Dicke model of 10 + 10 qubits

Qubits with Pauli matrices X, Y, Z form groups of N = 10 and 10, and Σₛ sums over group s. They couple to an untruncated mode through q = a + a† and yₛ = ΣₛXᵢ/√Nₛ. In units of a's quantum,
H = a†a + Σ₁Zᵢ + 2Σ₂Zᵢ + 0.6qy₁ + 0.3qy₂.
Enclose the ground energy E over all spin sectors, and ⟨q²⟩.

Bounds and percentage ranges are rounded outwards (lower ends down, upper ends up), and product states' energies are rounded up. Gaps and percentage errors come from the printed numbers.

With |A|² = A†A, a†a = |a − a†|²/4 + q²/4 − 1/2, so the commuting coordinates x = (q, y₁, y₂) have the potential xᵀKx/4, with K = [1, 1.2, 0.6; 1.2, 0, 0; 0.6, 0, 0]. The qubits' splittings are Δ = 2, 4. If each group were an oscillator (Holstein–Primakoff), the squared frequencies would be the eigenvalues of diag(1, 2, 4)(K + diag(0, 2, 4)), so z³ − 21z² + 79.68z − 12.16 = 0 and z ≈ 0.159, 4.74, 16.1. The unrounded roots estimate E as (Σ√z − 7)/2 − 30 ≈ −30.2054. A product state with ⟨X⟩ = 0, 0, and each mode in its best Gaussian state, gives E ≤ −30.0000. Ritz's method on 3751 permutation-symmetric states about it gives E ≤ −30.1949, a gain of C ≈ 0.195.

From below, subtract |A|²/4 for one operator A on each mode and each qubit, as if the ground state were a Gaussian in x.
For a: A = (a − a†) + 0.726q + 0.466y₁ + 0.129y₂. Its commutator leaves (0.726 − 1)/2 = −0.137.
For a qubit of group 1: A = −icY + 1.439(X − y₁/√10) + (0.637q + 1.361y₁ − 0.014y₂)/√10. Its own X has the weight 1.439 + (1.361 − 1.439)/10 = 1.4312, so c = 2/1.4312 ≈ 1.39743 makes the commutator supply Z. In the sum over the group, Σ(X − y/√N)² = N − y² and its cross terms cancel, so the group costs 10(c² + 1.439²)/4 ≤ 10.0589.
For a qubit of group 2: A = −icY + 2.003(X − y₂/√10) + (0.258q − 0.021y₁ + 1.998y₂)/√10. Its own X has the weight 2.003 + (1.998 − 2.003)/10 = 2.0025, so c = 4/2.0025 ≈ 1.9975, and the cost is 10(c² + 2.003²)/4 ≤ 20.0051.
Let W's rows be the linear forms in x that end each A. What is left of K is
K + diag(0, 1.439², 2.003²) − WᵀW = [0.000591, 0.000145, −0.00022; 0.000145, 0.000803, 0.000898; −0.00022, 0.000898, 0.003168].
That is positive semidefinite, with the nonzero pivots 5.9e-4, 7.7e-4, 0.0019, so E ≥ −0.137 − 10.0589 − 20.0051 = −30.201.

With more digits, and with parts of W left out:
restriction | lower bound | gap/C | time
no x in the mode's A (adiabatic) | −30.501 | 1.6 | 10 ms
W diagonal | −31.512 | 6.8 | 10 ms
no q in the qubits' A | −30.582 | 2.0 | 10 ms
no y in the mode's A | −30.275 | 0.41 | 10 ms
no restriction | −30.1995 | 0.024 | 10 ms
The oscillator estimate is too low by 3.0% to 5.4% of C.

Re-optimized squares give H + 0.05q² ≥ −30.1134 and H − 0.01q² ≥ −30.2209. Subtracting E ≤ −30.1949 and dividing shows 1.63 ≤ ⟨q²⟩ ≤ 2.6 in the ground state, where a's vacuum has 1.

With one thing changed, and C taken afresh in each row:
change | product state's ⟨X⟩ | its energy | oscillator estimate | E | gap/C
mode–qubit couplings × 0.25 | 0, 0 | −30.0000000 | −30.0087609 | [−30.0087578, −30.0087538] | 4.6e-4
× 0.5 | 0, 0 | −30.000000 | −30.036873 | [−30.036790, −30.036732] | 0.0016
× 0.75 | 0, 0 | −30.00000 | −30.09198 | [−30.09133, −30.09084] | 0.0054
× 1.5 | 0.865, 0.395 | −32.535 | unstable | [−32.853, −32.621] | 2.7
× 2 | 0.967, 0.686 | −41.811 | unstable | [−42.058, −41.854] | 4.7
each N × 4 | 0, 0 | −120.0000 | −120.2054 | [−120.2039, −120.2022] | 0.0084
each N × 20 | 0, 0 | −600.00000 | −600.20541 | [−600.20509, −600.20473] | 0.0018